18 particles with the Gaussian core exp(−4r²) in a periodic 3D cell

18 identical classical particles lie in a periodic cell of volume 18, which is a right prism over a 60° rhombus, with c/a = √(8/3). They and their images interact by v(r) = exp(−4r²). Enclose e₀, the least value of the energy per particle e.

Bounds, including those on the frustration, are rounded outwards (lower ones down, upper ones up). Gaps come from the printed bounds.

The edges are 2.335, 2.335, 3.813, and the wave exp(2πik·x) with indices (n₁ n₂ n₃) has k² = q/130.833, where q = 32n₁² + 32n₂² + 9n₃² − 32n₁n₂. Take Ewald's split v = s + w with s = v and w = 0, as this Gaussian is narrow, and let a hat denote the Fourier transform. Then e = b + ½ Σ s(r) + ½ Σ m ŵ(k). The first sum is over a particle's partners and images, averaged over particles, and the second over k ≠ 0, with m = |Σ exp(2πik·x)|²/324. The constant is b = [ŵ(0) − w(0)]/2 = 0. Both sums are nonnegative, so e₀ ≥ 0.

A Bravais lattice fits if its reciprocal basis has integer indices with determinant ±18. The best found are:
basis | q | first three r (partners) | ½ Σ s | e, at most
(1 2 −2) (2 0 −1) (2 2 2) | 132, 137, 164 | 1.019 (2), 1.027 (2), 1.09 (2) | 0.046784 | 0.04679
(2 0 −1) (2 2 1) (1 0 4) | 137, 137, 176 | 0.959 (2), 1.067 (2), 1.167 (2) | 0.04813 | 0.04813
(1 −1 −2) (1 2 −2) (2 2 2) | 132, 132, 164 | 1.005 (2), 1.027 (2), 1.09 (2) | 0.04846 | 0.04846
(1 2 2) (1 −1 2) (2 1 −2) | 132, 132, 132 | 1.005 (6), 1.348 (6), 1.49 (6) | 0.05544 | 0.0555
The best of 304 numerical descents is lower by 0.00059. A particle's nearest partners average 0.44 at 1.00, 3.56 at 1.01–1.05, 0.44 at 1.07, 0.89 at 1.09, 0.89 at 1.13–1.14 and 2 at 1.17, and its verified energy gives e₀ ≤ 0.04620.

Following Delsarte and Yudin, move a function g(x) = Σ g_k cos(2πk·x)/18 from the first sum to the second. Both stay nonnegative if g lies below s summed over images and g_k ≥ −ŵ(k), and the bound rises by [g₀ − g(0)]/2. Linear programs find g, and Taylor bounds on boxes prove the inequality. Gaps are relative to the 0.0462 between b and the upper bound. The relaxed (dual) optimum can give an unused wave an impossible m ≤ −0.002, and the first with k² < 5.5 is named.
q up to | waves | lower bound | gap | violated | seconds
41 | 22 | 0.0151 | 67% | m(1 1 2) = −0.29 | 0.3
81 | 36 | 0.0307 | 34% | m(2 1 1) = −0.31 | 0.4
144 | 98 | 0.03843 | 17% | m(2 1 4) = −0.080 | 0.6
305 | 286 | 0.03998 | 13% | m(2 1 5) = −0.17 | 0.96
473 | 548 | 0.04075 | 12% | m(3 3 5) = −0.091 | 1.6
617 | 784 | 0.04079 | 12% | m(5 3 2) = −0.045 | 3.0
So 0.04079 ≤ e₀ ≤ 0.04620.

Some waves of the best certificate, with m averaged over those related by symmetry (uncertified; 0 means zero within the solvers' tolerance):
indices | number | q | k | g_k | m, relaxed | m, trial
(0 0 1) | 2 | 9 | 0.262 | 0.234 | 0 | 0.0001
(1 1 0) | 6 | 32 | 0.495 | 0.124 | 0 | 3×10⁻⁵
(0 0 2) | 2 | 36 | 0.525 | 0.116 | 0 | 9×10⁻⁵
(1 1 1) | 12 | 41 | 0.560 | 0.0954 | 0 | 0.00059
(1 1 2) | 12 | 68 | 0.721 | 0.0406 | 0 | 3×10⁻⁵
(0 0 3) | 2 | 81 | 0.787 | 0.0279 | 0 | 0.00052
(2 1 0) | 6 | 96 | 0.857 | 0.0117 | 0 | 0.00079
(2 1 1) | 12 | 105 | 0.896 | 0.00737 | 0 | 0.0035
(1 1 3) | 12 | 113 | 0.929 | 0.00681 | 0 | 0.0001
(2 2 0) | 6 | 128 | 0.989 | 0 | 0.018 | 0.0036
(2 1 2) | 12 | 132 | 1.004 | 0.00093 | 0 | 0.096
(2 2 1) | 12 | 137 | 1.023 | 0 | 0.20 | 0.20
(0 0 4) | 2 | 144 | 1.049 | 0 | 0.084 | 0.056
(2 2 2) | 12 | 164 | 1.120 | 0 | 0.21 | 0.21
(1 1 4) | 12 | 176 | 1.160 | 0 | 0.16 | 0.15
(2 1 3) | 12 | 177 | 1.163 | 0 | 0.20 | 0.0082
(2 2 3) | 12 | 209 | 1.264 | 0 | 0.17 | 0.22
(3 2 0) | 12 | 224 | 1.308 | 0 | 0.16 | 0.00095
(0 0 5) | 2 | 225 | 1.311 | 0 | 0.26 | 0.11
Over all waves, and from unrounded values, the trial's ½ Σ (ŵ + g_k) m is 34% of the gap, with 10% from (2 1 2), and its pairs' s − g is the rest.

The infinite fcc crystal has e = 0.03898. This cell provably frustrates it, by between 0.0018 and 0.0073 per particle.